Ground-space overlaps and the gap of a 4-state chain with a matrix-product ground state

On an infinite chain with the states |0⟩, |1⟩, |2⟩, |3⟩, Ω has amplitudes ⋯A(s₁)A(s₂)⋯, where
A(0) = [[3,−2], [−1,0]]
A(1) = [[2,0], [3,−2]]
A(2) = [[0,0], [2,−1]]
A(3) = [[1,0], [0,1]]
In H = Σhᵢ, each h projects 2 adjacent sites on the kernel of their density matrix in Ω. Bound the bulk gap Δ.

All bounds are rounded outwards (lower ones down, upper ones up). Percentages come from the printed bounds.

The entries of A(s₁)A(s₂) give the 2-site states that occur in Ω:
(1,1): 11|00⟩ − 4|02⟩ + 3|03⟩ + 6|10⟩ + 4|11⟩ + 2|13⟩ + 3|30⟩ + 2|31⟩ + |33⟩
(1,2): −6|00⟩ + 4|01⟩ + 2|02⟩ − 2|03⟩ − 4|10⟩ − 2|30⟩
(2,1): −3|00⟩ − 2|01⟩ − |03⟩ + 11|10⟩ − 4|12⟩ + 3|13⟩ + 7|20⟩ + |21⟩ − 2|22⟩ + 2|23⟩ − |30⟩ + 3|31⟩ + 2|32⟩
(2,2): 2|00⟩ − 6|10⟩ + 4|11⟩ + 2|12⟩ − 2|13⟩ − 4|20⟩ + 2|21⟩ + |22⟩ − |23⟩ − 2|31⟩ − |32⟩ + |33⟩
They span 4 of 16 dimensions. Products of length 1 span all 2×2 matrices and 2 sites have exactly 4 zero-energy states. So on any longer stretch those differ only by their end indices, and Ω is the infinite chain's only one.

Lower bounds. Let εₘ be the least nonzero level of m consecutive terms with open ends. Terms more than 1 apart commute, so their products are ≥ 0, and ‖h‖ ≤ 1. Squaring the block and adding its translates, as Knabe did, then gives Δ ≥ (mεₘ − 1)/(m − 1), which no length below makes positive. A semidefinite program also finds a γ for which H² − γH splits into positive m-term pieces and positive distant products, so Δ ≥ γ.
m | largest matrix | εₘ ≥ | unknowns in the program | γ | seconds
2 | 64 | 0.1987 | 78 | 0.129 | 0.09
3 | 256 | 0.1839 | 1830 | 0.1385 | 7
4 | 1024 | 0.1698 | – | not run | 1

The transfer map E(X) = ΣA(s)XA(s)ᵀ is [[14,−6,−6,4], [3,−3,2,0], [3,2,−3,0], [14,−8,−8,6]] on X₁₁,X₁₂,X₂₁,X₂₂. From (x + 5)(x³ − 19x² + 44x + 4) = 0 its top eigenvalue is λ = 16.28, with left eigenvector L = [[1,−0.5272], [−0.5272,0.3890]] and right R = [[1,0.1736], [0.1736,1.091]]. The next in modulus is −5, so the correlation length is 0.847.

Inner products of n-site ground states are entries of Eⁿ:
E²: [[216,−110,−110,80], [39,−5,−30,12], [39,−30,−5,12], [232,−124,−124,92]]
E³: [[3484,−1826,−1826,1344], [609,−375,−250,228], [609,−250,−375,228], [3792,−2004,−2004,1480]]
E⁴: [[56636,−29830,−29830,22000], [9843,−4853,−5478,3804], [9843,−5478,−4853,3804], [61784,−32588,−32588,24048]]
They fix δ = ‖G_XY G_YZ − G_XYZ‖, where G projects on the zero-energy states of adjacent stretches X, Y, Z. Following Fannes, Nachtergaele and Werner, cover the chain by blocks XY of m terms, s = |X| = |Z| sites apart. Each is at least εₘ(1 − G), and those projectors add up to an operator with gap at least 1 − 2δ. Averaging over the s placements gives Δ ≥ (s/m)εₘ(1 − 2δ):
2+1+2 sites: δ ≤ 0.794, no bound
2+2+2 sites: δ ≤ 0.138, Δ ≥ (2/3)·0.1839·0.724 ≥ 0.0887
3+2+3 sites: δ ≤ 0.139, Δ ≥ (3/4)·0.1698·0.722 ≥ 0.0919
Nachtergaele's martingale method instead sorts an excitation by the leftmost site Z at which it leaves the ground space. If YZ has n sites and m terms, X is infinite and δ√n < 1, then Δ ≥ εₘ(1 − δ√n)²/m:
∞+2+1 sites: δ ≤ 0.131, δ√3 ≤ 0.227, Δ ≥ 0.1987·0.773²/2 ≥ 0.0593
∞+3+1 sites: δ ≤ 0.0572, δ√4 ≤ 0.115, Δ ≥ 0.1839·0.885²/3 ≥ 0.0480
∞+4+1 sites: δ ≤ 0.0143, δ√5 ≤ 0.032, Δ ≥ 0.1698·0.968²/4 ≥ 0.0397

One site has density matrix [[0.716,−0.0307,−0.217,0.197], [−0.0307,0.138,0.0388,−0.0113], [−0.217,0.0388,0.0846,−0.0620], [0.197,−0.0113,−0.0620,0.0614]]. A single mode Σₓe^(ikx)(Oₓ − ⟨O⟩)Ω is orthogonal to Ω, so Δ is at most its energy f/S, where f and S are the Fourier sums over all x of ⟨O₀†HOₓ⟩ and of the connected Cₓ = ⟨O₀†Oₓ⟩. Cₓ and S come from unrounded values. The 9 best distinct bounds from the |s⟩⟨t|, with k the best multiple of π/2 or π/3 for each O:
O | ⟨O⟩ | C₀, C₁, C₂ | f | k | S | Δ ≤
|0⟩⟨0| | 0.716 | 0.203, 0.0438, −0.000464 | 0.261 + 0.0466 cos k | 0 | 0.290 | 1.07
|0⟩⟨1| | −0.0307 | 0.137, −0.0182, 0.0431 | 0.0878 − 0.00129 cos k | π | 0.282 | 0.316
|0⟩⟨2| | −0.217 | 0.0376, 0.00346, −0.000894 | 0.03705 + 0.01271 cos k | π | 0.02860 | 0.852
|0⟩⟨3| | 0.197 | 0.0225, 0.00502, −0.0000365 | 0.02525 + 0.007867 cos k | 0 | 0.03246 | 1.03
|1⟩⟨0| | −0.0307 | 0.715, −0.0182, 0.0431 | 0.263 + 0.0264 cos k | π | 0.860 | 0.276
|1⟩⟨1| | 0.138 | 0.119, 0.0412, −0.000196 | 0.0835 + 0.0171 cos k | 0 | 0.201 | 0.501
|1⟩⟨2| | 0.0388 | 0.0831, −0.00231, 0.00360 | 0.0355 + 0.00102 cos k | π | 0.0968 | 0.357
|1⟩⟨3| | −0.0113 | 0.0613, 0.00836, 0.00299 | 0.02501 + 0.006384 cos k | π | 0.05087 | 0.367
|2⟩⟨1| | 0.0388 | 0.137, −0.00231, 0.00360 | 0.235 − 0.000175 cos k | π | 0.150 | 1.57
Optimizing a plane wave of one tensor that replaces the A's on 1, 2, 3, 4 sites (12, 48, 192, 768 parameters, 6 s) gives Δ ≤ 0.1401, 0.1400, 0.1399, 0.1399 at k = π.

So 0.1385 ≤ Δ ≤ 0.1399, a width of 1.0% of the upper bound. Overlapping blocks reach 66% of the upper bound, and the martingale method 42%.